Ground state of 6 logarithmic charges on the interval (−1, 2) beside 3 fixed charges

6 classical unit charges move on the interval (−1, 2), with the pair energy −ln|x − x′|. Each also has the energy U(x) = −(3/2) ln|x + 1| − 3 ln|x| − ln|x − 2|, from a charge 3/2 fixed at −1, a charge 3 fixed at 0 and a charge 1 fixed at 2. Find the lowest energy E₀, and how many charges lie on each side of 0.

Bounds, including the cost of any other n, are rounded outwards (lower ones down, upper ones up). Gaps come from the printed bounds.

With the order fixed, and the number n of charges left of 0, every term is convex, so the energy lies above its tangent plane and a stationary point is that sector's minimum. Following Stieltjes, let y = Π(x − x_i). The force on x_i from the other mobile charges is y″/(2y′), and must equal U′ = −(3/2)/(x + 1) − 3/x − 1/(x − 2). So (x³ − x² − 2x)y″ + (11x² − 10x − 12)y′ vanishes at all 6 zeros of y, and is a multiple of y. The leading power fixes the factor as 96x + λ, with λ still free.

Moving 96xy to the left leaves a tridiagonal eigenvalue problem for λ:
1 ↦ −96x
x ↦ −85x² − 10x − 12
x² ↦ −72x³ − 22x² − 28x
x³ ↦ −57x⁴ − 36x³ − 48x²
x⁴ ↦ −40x⁵ − 52x⁴ − 72x³
x⁵ ↦ −21x⁶ − 70x⁵ − 100x⁴
x⁶ ↦ −90x⁶ − 132x⁵
The leading minors of λ minus this matrix, by the three-term recursion, are
λ
λ² + 10λ − 1152
λ³ + 32λ² − 3312λ − 25344
λ⁴ + 68λ³ − 5616λ² − 179136λ + 3068928
λ⁵ + 120λ⁴ − 6184λ³ − 602496λ² + 7346304λ + 263596032
λ⁶ + 190λ⁵ − 1784λ⁴ − 1307376λ³ − 12364416λ² + 1494381312λ + 6176010240
λ⁷ + 280λ⁶ + 12544λ⁵ − 1800576λ⁴ − 112886208λ³ + 2051702784λ² + 120306373632λ − 174847279104

The last has 7 real roots. Each gives a y with a different n, as isolating its zeros in interval arithmetic shows, so every sector is covered. Σx and E use the unrounded zeros.
λ | Σx | zeros | n | E, at least
−163.873 | −3.518 | −0.933, −0.827, −0.686, −0.524, −0.354, −0.193 | 6 | 34.8173
−116.427 | −1.258 | −0.921, −0.794, −0.628, −0.44, −0.247, 1.771 | 5 | 19.2453
−73.448 | 0.788 | −0.903, −0.75, −0.55, −0.324, 1.471, 1.845 | 4 | 8.2668
−34.481 | 2.644 | −0.88, −0.689, −0.435, 1.167, 1.601, 1.879 | 3 | 1.3549
1.422 | 4.353 | −0.844, −0.588, 0.887, 1.328, 1.67, 1.9 | 2 | −1.827359
35.896 | 5.995 | −0.776, 0.653, 1.063, 1.426, 1.717, 1.913 | 1 | −1.4175
70.911 | 7.662 | 0.475, 0.832, 1.182, 1.497, 1.751, 1.924 | 0 | 2.7338
Each sector attains its E, so −1.827359 ≤ E₀ ≤ −1.827358, with n = 2. Any other n costs at least 0.40 more. For n = 2, y ≈ x⁶ − 4.353x⁵ + 4.473x⁴ + 3.445x³ − 6.264x² − 0.2195x + 1.853.

Cluster bounds, for comparison. Averaging over all subsets of m charges, E is 30/(m(m − 1)) times the mean energy of a subset in the weaker field tU, with t = (m − 1)/5. The same equation gives a subset's minimum. The last column is the gap per pair, relative to the unit coupling.
m | t | best positions | minimum | factor | lower bound | gap
2 | 1/5 | −0.761, 1.763 | −0.89287 | 15 | −13.394 | 77%
3 | 2/5 | −0.77, 1.135, 1.849 | −1.64109 | 5 | −8.206 | 43%
4 | 3/5 | −0.773, 0.871, 1.482, 1.883 | −2.03094 | 5/2 | −5.078 | 22%
5 | 4/5 | −0.775, 0.735, 1.23, 1.634, 1.902 | −1.97092 | 3/2 | −2.957 | 7.5%